The Neumann gap of a polyomino of 17 squares

· A · · · B
C D E F G H
I J · K L M
N O · · P ·
Q · · · · ·

With ∂ψ/∂n = 0 on the boundary of these 17 unit squares, the continuum −∇² has λ₁ = 0. Bound λ₂. Refine the bounds with high-order elements.

Bounds are rounded outwards (lower ones down, upper ones up). Widths come from the printed bounds.

Let m be the mean of ψ on a square. Over adjacent pairs, Σ(m − m′)² ≤ ∫|∇ψ|², and the variance within the squares is at most ∫|∇ψ|²/π². Adding the variances between and within them gives 1/λ₂ ≤ 1/a + 1/π², where a is the gap of the squares' graph Laplacian.

Dropping IJ, KL, LM and NO leaves a tree. Join every pair of squares by its path. By Cauchy–Schwarz, 17/a is at most the largest total length of the paths through one link.

link | smaller side | sizes | each side's summed distances to it | total length
EF | BFGHKLMP | 8, 9 | 15, 22 | 8×9 + 9×15 + 8×22 = 383
DE | ACDIJNOQ | 8, 9 | 14, 23 | 8×9 + 9×14 + 8×23 = 382
FG | BGHLMP | 6, 11 | 8, 32 | 6×11 + 11×8 + 6×32 = 346
CD | CINQ | 4, 13 | 6, 36 | 4×13 + 13×6 + 4×36 = 274
CI | INQ | 3, 14 | 3, 49 | 3×14 + 14×3 + 3×49 = 231
GH | BHM | 3, 14 | 2, 46 | 3×14 + 14×2 + 3×46 = 208
IN | NQ | 2, 15 | 1, 63 | 2×15 + 15×1 + 2×63 = 171
GL | LP | 2, 15 | 1, 48 | 2×15 + 15×1 + 2×48 = 141
DJ | JO | 2, 15 | 1, 43 | 2×15 + 15×1 + 2×43 = 131
NQ | Q | 1, 16 | 0, 78 | 16 + 78 = 94
LP | P | 1, 16 | 0, 63 | 16 + 63 = 79
BH | B | 1, 16 | 0, 61 | 16 + 61 = 77
HM | M | 1, 16 | 0, 61 | 16 + 61 = 77
JO | O | 1, 16 | 0, 58 | 16 + 58 = 74
AD | A | 1, 16 | 0, 45 | 16 + 45 = 61
FK | K | 1, 16 | 0, 45 | 16 + 45 = 61

So a ≥ 17/383 and λ₂ ≥ 0.0441. The full Laplacian has the diagonal (1, 1, 2, 4, 2, 3, 3, 3, 3, 3, 2, 4, 2, 3, 2, 1, 1). With 0.0799 taken off it, the pivots are 0.920, 0.920, 1.92, 2.31, 1.49, 2.25, 2.48, 1.43, 2.24, 1.54, 1.34, 2.24, 0.321, 2.17, 0.165, −3.14, 0.00084. Only P's is negative, so a > 0.0799 and λ₂ ≥ 0.0792. From above, try a bilinear ψ with these corner values:

  ·  11  12   ·   · −22 −22
 16  13   8  −4 −14 −20 −21
 17  16  10  −7 −15 −19 −20
 20  19  19 −14 −16 −19 −20
 22  21  20   · −19 −18   ·
 23  23   ·   ·   ·   ·   ·

Summed from A to Q, ∫|∇ψ|² = (66 + 16 + 52 + 220 + 1288 + 514 + 154 + 12 + 60 + 306 + 282 + 76 + 6 + 30 + 16 + 28 + 16)/6 = 1571/3, ∫ψ² = (4380 + 16264 + 8674 + 5080 + 748 + 3856 + 10480 + 14406 + 11694 + 9360 + 6216 + 10750 + 13692 + 15144 + 14050 + 11674 + 17830)/36 = 87149/18 and ∫ψ = 1/2. Without its mean, ψ gives λ₂ ≤ 0.109. On triangles of diameter h, Crouzeix–Raviart elements with Liu's correction, and conforming linear ones, give these lower and upper bounds:

h | edges | lower | upper | width/upper | time
1 | 116 | 0.086 | 0.110 | 22% | 7 ms
1/2 | 436 | 0.0922 | 0.1014 | 9.1% | 10 ms
1/4 | 1688 | 0.0947 | 0.0985 | 3.9% | 30 ms
1/8 | 6640 | 0.0958 | 0.0973 | 1.5% | 0.2 s (also bounding λ₃ to λ₆)

The finest mesh also proves λ₃ ≥ ρ = 0.535. For a normalized trial state u of energy Λ < ρ and a field σ with div σ = −Λu and σ·n = 0 on the walls, let η² = ∫|σ − ∇u|². Lehmann–Goerisch gives 1/λ₂ ≤ 1/Λ + ρη²/(Λ²(ρ − Λ)).

degree | triangles | η² | lower | upper Λ | width/upper | time
2 | 68 | 0.0029 | 0.0951 | 0.0986 | 3.5% | 10 ms
3 | 260, graded | 3.7×10⁻⁵ | 0.096525 | 0.096571 | 0.048% | 30 ms
4 | 452, graded | 1.1×10⁻⁶ | 0.0965429 | 0.0965443 | 0.0015% | 70 ms